Weighted Anderson clusters for a spin-(3/2, ½, ½) Heisenberg strip with three sites, one hexagon and one octagon per cell

Each cell n ∈ ℤ has spins aₙ, bₙ and cₙ of lengths 3/2, ½ and ½ (ħ = 1), and

H = Σₙ [aₙ·bₙ + cₙ·aₙ₊₂ + aₙ·aₙ₊₁ + bₙ·cₙ₊₁].

Bound the ground-state energy per cell, e, by sharing each coupling among its copies in a finite cluster, equally and then optimally.

Gaps and percentage ranges come from the printed, rounded bounds, and the ranges are rounded outwards (lower ends down, upper ends up). A tiny safety margin can put a bound just below a level that is a round number.

If the translates of K add up to H, then e is at least K's lowest level. All bounds are verified and rounded outwards. On the consecutive sites b₁, c₁, a₂, b₂, c₂, a₃ (written b₁…a₃), equal shares give

K = a₂·b₂ + c₁·a₃ + a₂·a₃ + b₁·c₂.

The lowest sectors of K begin at −(9 + √15)/2 ≈ −6.4365 for total spin 0 (6 multiplets), −5.520 for 1 (14), −4.520 for 2 (15) and −2.658 for 3 (11). So e ≥ −6.437.

On b₁…b₃, equal shares give

K = (1/2) (a₂·b₂ + a₃·b₃) + c₁·a₃ + a₂·a₃ + b₁·c₂.

The lowest sectors of K begin at −6.070 for total spin ½ (20 multiplets), −5.386 for 3/2 (29), −4.386 for 5/2 (26) and −2.576 for 7/2 (16). So e ≥ −6.070.

The lowest multiplet has ⟨a₂·b₂⟩ = −1.16 and ⟨a₃·b₃⟩ = −0.83. To first order, moving part of a positive coupling to a copy with a higher mean raises the level. Optimizing and rounding gives

K = a₃·b₃ + c₁·a₃ + a₂·a₃ + b₁·c₂.

The lowest sectors of K begin at −6.00000 for total spin ½, −6.00000 for 3/2, −5 for 5/2 and −3 for 7/2. So e ≥ −6.00001. These shares leave b₂ out altogether.

Matrix-product states of bond dimension χ give e ≤ −4.466 (χ = 2), −4.660 (χ = 4), −4.778 (χ = 8), −4.815 (χ = 16), −4.829 (χ = 32) and −4.831 (χ = 48). For 8 of the 13 clusters tried, picked by their results, the table has the lower bound with equal shares, that level's total spin, and the bound with optimized shares. A gap is the distance to −4.831 as a fraction of |e| ≈ 4.831.

cluster | spins | states | equal shares | total spin | gap | optimized | gap | time
b₁…a₃ | 6 | 256 | −6.437 | 0 | 33% | −6.437 | 33% | 0.02 s
a₁…a₃ | 7 | 1024 | −5.493 | 3/2 | 14% | −5.477 | 13% | 0.04 s
b₁…c₃ | 8 | 1024 | −5.816 | 1 | 20% | −5.698 | 18% | 0.03 s
a₁…b₃ | 8 | 2048 | −5.554 | 1 | 15% | −5.473 | 13% | 0.06 s
c₁…a₄ | 8 | 2048 | −5.257 | 2 | 8.8% | −5.205 | 7.7% | 0.06 s
b₁…a₄ | 9 | 4096 | −5.142 | 5/2 | 6.4% | −5.136 | 6.3% | 0.2 s
a₁…a₄ | 10 | 16384 | −5.228 | 1 | 8.2% | −5.124 | 6.1% | 0.6 s
b₁…c₄ | 11 | 16384 | −5.180 | 3/2 | 7.2% | −5.103 | 5.6% | 0.9 s

So −5.103 ≤ e ≤ −4.831. The lower bound comes from the row b₁…c₄, by a separate certificate that is not printed. On c₁…a₄ optimizing gains 0.052. With the rest kept equal, reweighting aₙ·bₙ alone recovers 21% of the unrounded gain; cₙ·aₙ₊₂ alone, 85%; aₙ·aₙ₊₁ alone, 1% (separate gains need not add up).

On b₁…c₄, the rounded shares below, listed from left to right, prove e ≥ −5.104. This cluster's −5.103 in the table above uses the shares before rounding. At the optimum, some state of the lowest level gives all copies of a term one mean. The means are uncertified.

term | copies' means at equal shares | new shares | common mean at the optimum | trial state
aₙ·bₙ | −1.00, −0.68, −1.11 | 0.19, 0.74, 0.07 | −0.957 | −0.956
cₙ·aₙ₊₂ | −0.99, −1.07 | 0.6, 0.4 | −0.993 | −0.956
aₙ·aₙ₊₁ | −2.86, −2.68 | 0.48, 0.52 | −2.716 | −2.558
bₙ·cₙ₊₁ | −0.34, −0.42, −0.58 | 0.41, 0.18, 0.41 | −0.437 | −0.361

The classical energy is −4, so fluctuations deepen it by 20.7 to 27.6%. Linear spin-wave theory gives −4.7912, above [−5.103, −4.831].

With coupling J on bₙ·cₙ₊₁, the cluster b₁…b₃ has these rounded best shares. The upper bounds use χ ≤ 16.

J | equal-share bound | shares of aₙ·bₙ | e ≥ | e ≤
0.25 | −5.508 | 0, 1 | −5.4375 | −4.599
0.5 | −5.695 | 0, 1 | −5.625 | −4.659
1.5 | −6.445 | 0, 1 | −6.375 | −5.011
2 | −6.820 | 0, 1 | −6.75 | −5.240